A donor in a square quantum well in a strong magnetic field

A unit charge sits at the origin, and the electron is kept to 0 < z < 2 by hard walls, with no image forces. In effective atomic units the nonrelativistic electron has H = ½(p + A)² − 10 − 1/r, with A = 10(−y, x, 0), so B = 20, and the lowest Landau level is at 0. In the 3D continuum, enclose E, the lowest level with L_z = 0.

Bounds, including those on constants and percentages, are rounded outwards (lower ones down, upper ones up), as are the least and greatest depths. Gaps and percentages come from the printed numbers.

Since 1/r ≤ 1/z, one-dimensional hydrogen gives E ≥ −1/2. Binding is measured from the empty well's lowest level, (1/8)π² ≈ 1.23370.

The Landau level n costs 20n. Let Vₙ(z) be the attraction's element between levels 0 and n. A unit charge at the origin has V₀ = √10·g, with ζ = √10·|z| and g = √π exp(ζ²) erfc ζ. That peaks at √(10π) ≤ 5.61, where (Vₙ/V₀)² = 1/4, 9/64 and 25/256 for n = 1, 2, 3, and falls as 1/|z| − 0.05/|z|³. On n ≥ 1, a computed matrix norm gives 1/r ≤ 1.61n√B, so the attraction and E use at most 1.61/√20 + 1.2338/20 ≤ 0.43 of those levels' cost. Completing the square on them puts E between the lowest levels of the 1D wells V₀ and
  W = V₀ + Y/0.57,  Y = Σ Vₙχₙ over all n ≥ 1.
Freezing z gives χₙ = Vₙ/(20n), and Schur's test allows the smoothed χₙ = (20n + ½p_z²)⁻¹Vₙ, taken on the whole line. The table's Y is summed from unrounded Vₙ.
z | axial attraction | V₀ | V₁ | V₂ | frozen Y | smoothed Y
0 | ∞ | 5.60 | 2.80 | 2.1 | 0.69 | 0.35
0.075 | 13.3 | 4.37 | 1.68 | 1.1 | 0.19 | 0.15
0.15 | 6.67 | 3.53 | 1.06 | 0.56 | 0.067 | 0.069
0.3 | 3.33 | 2.48 | 0.469 | 0.18 | 0.012 | 0.017
0.6 | 1.67 | 1.50 | 0.132 | 0.027 | 8.8e-4 | 0.0014
1.5 | 0.667 | 0.653 | 0.0131 | 7.4e-4 | 8.6e-6 | 1.0e-5

The nodes of u″ = −q²u, q² = 2(depth + ε), count the levels below ε. Take ε = −0.03 with the frozen W's greatest depth in each step, and ε = 0.17 with V₀'s least. Start from u(0) = 0, and carry q and u′/u unrounded.
z | greatest | q | final u′/u | least | q | final u′/u
0 to 0.17 | 6.82 | 3.69 | 5.09 | 3.34 | 2.65 | 5.48
0.17 to 0.25 | 3.45 | 2.62 | 3.21 | 2.75 | 2.42 | 3.47
0.25 to 0.33 | 2.8 | 2.35 | 2.19 | 2.32 | 2.23 | 2.39
0.33 to 0.41 | 2.35 | 2.15 | 1.54 | 2 | 2.08 | 1.71
0.41 to 0.48 | 2.02 | 1.99 | 1.14 | 1.78 | 1.97 | 1.28
0.48 to 0.55 | 1.8 | 1.88 | 0.824 | 1.6 | 1.88 | 0.948
0.55 to 0.63 | 1.61 | 1.78 | 0.534 | 1.43 | 1.79 | 0.641
0.63 to 0.72 | 1.45 | 1.69 | 0.264 | 1.27 | 1.70 | 0.359
0.72 to 0.8 | 1.29 | 1.59 | 0.0596 | 1.16 | 1.63 | 0.141
0.8 to 0.89 | 1.18 | 1.52 | −0.148 | 1.06 | 1.57 | −0.0810
0.89 to 1.01 | 1.07 | 1.44 | −0.407 | 0.945 | 1.49 | −0.355
1.01 to 1.13 | 0.949 | 1.36 | −0.663 | 0.852 | 1.43 | −0.630
1.13 to 1.3 | 0.855 | 1.28 | −1.07 | 0.746 | 1.35 | −1.06
1.3 to 1.5 | 0.749 | 1.20 | −1.74 | 0.652 | 1.28 | −1.79
1.5 to 2 | 0.654 | 1.12 | −99.9 | 0.493 | 1.15 | 339 (after a node)
With 0 and 1 nodes, −0.03 ≤ E ≤ 0.17.

With fine steps, and χ₁ to χ_N smoothed and used in the trial f(z)(|0⟩ + Σχₙ|n⟩):
N | lower | upper | gap/binding | seconds
0 | 0.0835 | 0.0876 | 0.36% | 0.07
1 | 0.0828 | 0.0872 | 0.38% | 0.07
Relative gaps use the electron's binding energy at the best upper bound, 1.1465. The adiabatic approximation, which keeps V₀ alone, has its level between 0.0874 and 0.0876. So the fine steps account for a gap of at most 0.018%, and that approximation misses between 0.017% and 0.36% of the binding. The binding energy is overstated 1.51 times by 1/r ≤ 1/z.

The adiabatic state has ⟨V₀⟩ ≈ 1.21, ⟨z⟩ ≈ 0.91 and √⟨z²⟩ ≈ 0.981 (uncertified), and rms distance from the axis √(2/20) ≈ 0.316.

Varying B:
B | lower | upper
20 | 0.0828 | 0.0872
60 | −0.00942 | −0.00851
140 | −0.05620 | −0.05584
300 | −0.08363 | −0.08342
600 | −0.09973 | −0.09957